Delsarte–Yudin bounds for 23 particles on the sphere S⁴ with the harmonic contact repulsion max(0, 1 − r/1.7)²

N = 23 classical particles lie on the unit sphere in ℝ⁵, and r is the chord between two. The energy E sums max(0, 1 − r/1.7)² over all 253 pairs, and E₀ is its minimum. Particles may coincide.

Bounds are rounded outwards (lower ones down, upper ones up). Gaps and the slack on the trial come from the printed bounds, and shares of the slack are rounded so that they add up.

Write max(0, 1 − r/1.7)² as f(t), with t = x·y = 1 − r²/2. The zonal polynomials of S⁴ are P₁ = t, P₂ = (5t² − 1)/4, P₃ = (7t³ − 3t)/4, P₄ = (21t⁴ − 14t² + 1)/8, P₅ = (33t⁵ − 30t³ + 5t)/8, … By the addition theorem, each structure factor S_k = 1 + (2/23) Σ_pairs P_k(t) is a sum of squares. For h = Σ c_k P_k,
E = 264.5 c₀ − 11.5 h(1) + Σ_pairs (f − h) + 11.5 Σ_(k≥1) c_k S_k,
so E₀ ≥ 264.5 c₀ − 11.5 h(1) if h ≤ f and c₁, c₂, … ≥ 0. Numerically f = 0.0775 + 0.209 P₁ + 0.220 P₂ + 0.123 P₃ + 0.0609 P₄ + 0.0501 P₅ + 0.0357 P₆ + 0.0231 P₇ + 0.0223 P₈ + … No coefficient with 1 ≤ k ≤ 20 is below −10⁻⁵.

Linear programs find h, and interval arithmetic proves h ≤ f. The dual optimum (uncertified) gives a particle w partners at each contact point t, and its first negative S_k shows the least degree worth trying next.
degree | t (w) with w ≥ 0.01 | f(t) | lower bound | next S_k ≤ −0.002 (k ≤ 20) | seconds
1 | −0.045 (22) | 0.022 | 5.64 | S₂ = −4.4 | 0.04
2 | −1 (3.3), 0.124 (18.7) | 0, 0.049 | 10.52 | S₃ = −4.0 | 0.07
3 | −0.763 (2.5), −0.329 (8.5), 0.334 (11.1) | 0, 0.002, 0.103 | 13.2530 | S₈ = −0.25 | 0.08
8 | −0.71 (3.2), −0.319 (7.5), 0.328 (11.2) | 0, 0.002, 0.101 | 13.2571 | – | 0.06

The best of 300 descents has, numerically, 12 kinds of site, with t from −0.803 to 0.470. Its S_k start 4.3×10⁻⁵, 0.00038, 0.0031, 0.41, 1.7, 1.4, 1.2, 0.50. Its verified energy gives 13.2571 ≤ E₀ ≤ 13.3257. Random positions average 19.598, so the correlation energy (the amount that the upper bound saves) is 6.272. Relative to the correlation energy, the gap is 123% at degree 1, 45% at 2, 1.2% at 3 and 1.1% at 8.

A short certificate is exactly
h = 0.07207 + 0.1888 P₁ + 0.1789 P₂ + 0.0661 P₃,
with h ≤ f proved on 15 subintervals. It has h(1) = 0.50587 against f(1) = 1, so E₀ ≥ 13.2450. Its slack on the trial is 0.0807. From unrounded values, the S_k supply 4.0% of that, including S₃ (2.9%). The table shares out the rest, assigning the trial's pairs to the nearest local minimum of f − h.
t | P₁, P₂, P₃ | f | h | pairs | share of slack
−0.763 | −0.763, 0.478, −0.205 | 0 | −0.00008 | 43 | 17.3%
−0.328 | −0.328, −0.116, 0.184 | 0.00171 | 0.00166 | 82 | 28.1%
0.334 | 0.334, −0.111, −0.185 | 0.10311 | 0.10310 | 128 | 50.6%

The same h gives E₀ ≥ 0.036035N² − 0.252935N for every N.
N | lower | upper
21 | 10.5798 | 10.6357
22 | 11.8763 | 11.9443
23 | 13.2450 | 13.3257
24 | 14.6857 | 14.7787
25 | 16.1985 | 16.2958